Ground state of 5 logarithmic charges on the half-line x > −1 beside 2 fixed charges

5 classical unit charges move on the half-line x > −1, with the pair energy −ln|x − x′|. Each also has the energy U(x) = (1/2)x − 3 ln|x + 1| − (3/2) ln|x|, from a uniform field, a charge 3 fixed at −1 and a charge 3/2 fixed at 0. Find the lowest energy E₀, and how many charges lie on each side of 0.

Bounds, including the cost of any other n, are rounded outwards (lower ones down, upper ones up). Gaps come from the printed bounds.

With the order fixed, and the number n of charges left of 0, every term is convex, so the energy lies above its tangent plane and a stationary point is that sector's minimum. Following Stieltjes, let y = Π(x − x_i). The force on x_i from the other mobile charges is y″/(2y′), and must equal U′ = 1/2 − 3/(x + 1) − (3/2)/x. So (x² + x)y″ + (−x² + 8x + 3)y′ vanishes at all 5 zeros of y, and is a multiple of y. The leading power fixes the factor as −5x + λ, with λ still free.

Moving −5xy to the left leaves a tridiagonal eigenvalue problem for λ:
1 ↦ 5x
x ↦ 4x² + 8x + 3
x² ↦ 3x³ + 18x² + 8x
x³ ↦ 2x⁴ + 30x³ + 15x²
x⁴ ↦ x⁵ + 44x⁴ + 24x³
x⁵ ↦ 60x⁵ + 35x⁴
The leading minors of λ minus this matrix, by the three-term recursion, are
λ
λ² − 8λ − 15
λ³ − 26λ² + 97λ + 270
λ⁴ − 56λ³ + 832λ² − 2280λ − 7425
λ⁵ − 100λ⁴ + 3248λ³ − 37640λ² + 88239λ + 313740
λ⁶ − 160λ⁵ + 9213λ⁴ − 230560λ³ + 2317519λ² − 4900800λ − 18564525

The last has 6 real roots. Each gives a y with a different n, as isolating its zeros in interval arithmetic shows, so every sector is covered. Σx and E use the unrounded zeros.
λ | Σx | zeros | n | E, at least
−1.85 | 61.85 | 3.603, 6.873, 11.011, 16.403, 23.96 | 0 | −44.429436
6.746 | 53.254 | −0.379, 5.571, 9.853, 15.308, 22.901 | 1 | −38.8684
17.484 | 42.516 | −0.549, −0.235, 8.091, 13.759, 21.45 | 2 | −29.1279
30.312 | 29.688 | −0.657, −0.394, −0.162, 11.451, 19.449 | 3 | −14.8464
45.195 | 14.805 | −0.73, −0.511, −0.297, −0.119, 16.461 | 4 | 4.3747
62.113 | −2.113 | −0.783, −0.599, −0.408, −0.232, −0.091 | 5 | 29.0046
Each sector attains its E, so −44.429436 ≤ E₀ ≤ −44.429435, with n = 0. Any other n costs at least 5.5 more. For n = 0, y ≈ x⁵ − 61.85x⁴ + 1400x³ − 14373x² + 66071x − 107200.

Cluster bounds, for comparison. Averaging over all subsets of m charges, E is 20/(m(m − 1)) times the mean energy of a subset in the weaker field tU, with t = (m − 1)/4. The same equation gives a subset's minimum. The last column is the gap per pair, relative to the unit coupling.
m | t | best positions | minimum | factor | lower bound | gap
2 | 1/4 | 5.161, 19.573 | −4.93871 | 10 | −49.388 | 50%
3 | 1/2 | 4.309, 11, 21.798 | −13.99174 | 10/3 | −46.640 | 22%
4 | 3/4 | 3.875, 8.247, 14.27, 23.087 | −27.16756 | 5/3 | −45.280 | 8.5%